Is there a bond in the 5gπg state of an electron and the charges 1.3 and 1.3?

An electron in ℝ³ has H = −½Δ − 1.3/r_A − 1.3/r_B in atomic units, with A and B fixed R apart. In ξ = (r_A+r_B)/R and η = (r_B−r_A)/R, the level that becomes 5g in the united atom, 5gπg, has axial angular momentum m = 1, no node in ξ and 3 nodes in η. With its energy E(R), does W = E + 1.69/R have a well, or dip under its limit at infinite R?

Bounds are rounded outwards (lower ones down, upper ones up), with distances after "good to" rounded up. The percentage and the limit on t come from the printed numbers, and are rounded down.

At large R, 5gπg becomes the antisymmetric pair of n = 3 parabolic states with n₁ = 0, n₂ = 1, at −169/1800. There W ≈ −0.09389 + 39/(100R) − 9/(2R²) + 90/(13R³) (uncertified), which repels at long range through the charges 1.3 and 0.3 of the fragments.

With E = −2p²/R², 2r_Ar_B(H−E) is the sum of X = −∂(ξ²−1)∂ + 1/(ξ²−1) + p²(ξ²−1) − 2.6Rξ on ξ > 1 and Y = −∂(1−η²)∂ + 1/(1−η²) + p²(1−η²) on |η| < 1. X's lowest eigenvalue α and Y's fourth β grow with p and cancel at the level, so 5gπg lies above a trial energy exactly when α + β > 0 there. On Laguerre and Legendre series, X and Y are diagonal plus a sum of squares. Dropping the squares beyond a cut gives exact floors under α and β, and zeroing the coefficients beyond it gives ceilings. At R = 29.7, cuts at N Laguerre and L Legendre terms of the right parity give:
N | L | W ≥ | W ≤ | above −169/1800?
2 | 3 | −0.11130 | −0.08174 | undecided
2 | 4 | −0.08861 | −0.08493 | yes
2 | 5 | −0.08572 | −0.08515 | yes
3 | 5 | −0.08527 | −0.08519 | yes

By the virial theorem the product RE falls as R grows, with slope −⟨−½Δ⟩. So a floor under E at R keeps W ≥ −169/1800 inwards as far as (RE + 1.69)/(−169/1800). From R = 50:
E(50) ≥ −0.1218, so RW ≥ 50×(−0.1218) + 1.69 = −4.4, good to 46.9.
E(46.9) ≥ −0.1237, so RW ≥ 46.9×(−0.1237) + 1.69 = −4.11153, good to 43.8.
E(43.8) ≥ −0.126, so RW ≥ 43.8×(−0.126) + 1.69 = −3.8288, good to 40.8.
E(40.8) ≥ −0.1285, so RW ≥ 40.8×(−0.1285) + 1.69 = −3.5528, good to 37.9.
E(37.9) ≥ −0.1314, so RW ≥ 37.9×(−0.1314) + 1.69 = −3.29006, good to 35.1.
E(35.1) ≥ −0.1346, so RW ≥ 35.1×(−0.1346) + 1.69 = −3.03446, good to 32.4.
E(32.4) ≥ −0.1381, so RW ≥ 32.4×(−0.1381) + 1.69 = −2.78444, good to 29.7.
E(29.7) ≥ −0.1422, so RW ≥ 29.7×(−0.1422) + 1.69 = −2.53334, good to 27.
E(27) ≥ −0.1467, so RW ≥ 27×(−0.1467) + 1.69 = −2.2709, good to 24.2.
E(24.2) ≥ −0.152, so RW ≥ 24.2×(−0.152) + 1.69 = −1.9884, good to 21.2.
E(21.2) ≥ −0.158, so RW ≥ 21.2×(−0.158) + 1.69 = −1.6596, good to 17.7.
E(17.7) ≥ −0.163, so RW ≥ 17.7×(−0.163) + 1.69 = −1.1951, good to 12.8.
E(12.8) ≥ −0.164, so RW ≥ 12.8×(−0.164) + 1.69 = −0.4092, good to 4.4.
E(4.4) ≥ −0.14, so RW ≥ 4.4×(−0.14) + 1.69 = 1.074, which isn't negative.
These 14 steps (50 ms) prove W ≥ −169/1800 for all R ≤ 50. They exclude neither a well above −169/1800 nor one beyond 50. The 0.39/R alone would allow steps of 0.39/(169/1800) ≈ 4.15; the first is 3.1, and the shortest but the last 2.7.

At R = 29.7, E ≤ −0.142102 lies at least 0.0482 under −169/1800, which is at least 84.7% of the repulsion 1.69/29.7. Multiplying both charges by t and dividing R by t multiplies E by t² and the repulsion by t³, so 5gπg would dip under its limit for t < 0.847.